First stop band of a dielectric stack of three layers

An infinite stack of period 1 has thicknesses d = 0.5, 0.4 and 0.1 and permittivities ε = 5, 1 and 12. Let ν be the period over the vacuum wavelength, and λ = (2πν)². At normal incidence −(p u′)′ = λ w u, with p = 1 and w = ε. Bound the edges ν₁ and ν₂ of the first gap.

Bounds are rounded outwards (lower ones down, upper ones up). Percentages come from the printed numbers, and those after “at least” are rounded down.

The edges are the two lowest antiperiodic eigenvalues λⱼ = 1/xⱼ, and by Hadamard's theorem the period's transfer matrix has (2 + tr T)/4 = Π(1 − λxⱼ). A layer with r = d/p, m = wd and φ² = λrm multiplies (u, pu′) by [[cos φ, r sin φ/φ], [−λm sin φ/φ, cos φ]]. The running product T is a power series with exact rational coefficients, shown here cut short and rounded:

through layer | r | m | T₁₁ | T₁₂ | T₂₁ | T₂₂
1 | 0.5 | 2.5 | 1 − 0.625λ + 0.065104λ² | 0.5 − 0.10417λ | −2.5λ + 0.52083λ² | 1 − 0.625λ + 0.065104λ²
2 | 0.4 | 0.4 | 1 − 1.705λ + 0.35117λ² | 0.9 − 0.40483λ | −2.9λ + 0.9815λ² | 1 − 0.905λ + 0.16317λ²
3 | 0.1 | 1.2 | 1 − 2.055λ + 0.55802λ² | 1 − 0.55133λ | −4.1λ + 3.2255λ² | 1 − 2.045λ + 0.72547λ²

The full, unrounded product has
(2 + tr T)/4 ≈ 1 − 1.025 λ + 0.320873 λ² − 0.0381955 λ³ + 0.00239344 λ⁴ − 9.27558×10⁻⁵ λ⁵ + …

The xⱼ are the Green's operator's eigenvalues, all positive, and Newton's identities give its traces sₙ = Σ xⱼⁿ:
s₁ = Σr Σm/4 = 1×4.1/4 = 1.025
s₂ ≈ 1.025 s₁ − 0.320873 × 2 ≈ 0.408879
s₃ ≈ 1.025 s₂ − 0.320873 s₁ + 0.0381955 × 3 ≈ 0.204793
s₄ ≈ 1.025 s₃ − 0.320873 s₂ + 0.0381955 s₁ − 0.00239344 × 4 ≈ 0.108291
s₅ ≈ 1.025 s₄ − 0.320873 s₃ + 0.0381955 s₂ − 0.00239344 s₁ + 9.27558×10⁻⁵ × 5 ≈ 0.0589136

Since x₁ ≤ s₁, ν₁ ≥ 0.157 (Lyapunov, Krein). The ratio sₙ/sₙ₋₁ bounds x₁ from below, being a weighted mean of the xⱼ. Likewise the roots of (s₃ − xs₂)(s₅ − xs₄) = (s₄ − xs₃)² are Ritz values, and bound x₁ and x₂ from below. From these s₂ to s₅, x² − 0.81758x + 0.14465 ≈ 0, so x₁ ≥ 0.55865 and x₂ ≥ 0.258. Each leaves less of s₅ for the other: x₁⁵ + x₂⁵ ≤ s₅, with x₂ ≤ x₁, gives x₁ ≤ 0.56539 and x₂ ≤ 0.340. The exact traces confirm all four. Without rounding, in terms of ν = 1/(2π√x), and ending at other traces, against a true gap of about 0.08014 (uncertified, from the roots of 2 + tr T):

last trace | ν₁ | ν₂ | share of the gap proved
1 | ≥ 0.157 | ≥ 0.222 | none
2 | [0.199, 0.252] | ≥ 0.236 | none
3 | [0.207, 0.225] | ≥ 0.242 | 21.2%
4 | [0.2101, 0.2175] | [0.251, 0.499] | 41.8%
5 | [0.2116, 0.2130] | [0.273, 0.313] | 74.9%
6 | [0.21205, 0.21217] | [0.2881, 0.2949] | 94.7%
7 | [0.2120892, 0.2120976] | [0.2915, 0.2927] | 99.1%
8 | [0.2120920, 0.2120927] | [0.29213, 0.29230] | 99.9%
9 | [0.2120922, 0.2120923] | [0.292220, 0.292244] | 99.98%

Nine traces take 16 ms and forbid 0.2120923 < ν < 0.292220, a band 32% as wide as its central frequency. By their upper bounds, the two edges supply at least 54% and 28% of s₁, and 87% and 12% of s₃. The travel time is Σ√(rm) ≈ 1.12 + 0.400 + 0.346, so Bragg's condition gives ν ≈ 0.268, inside the gap.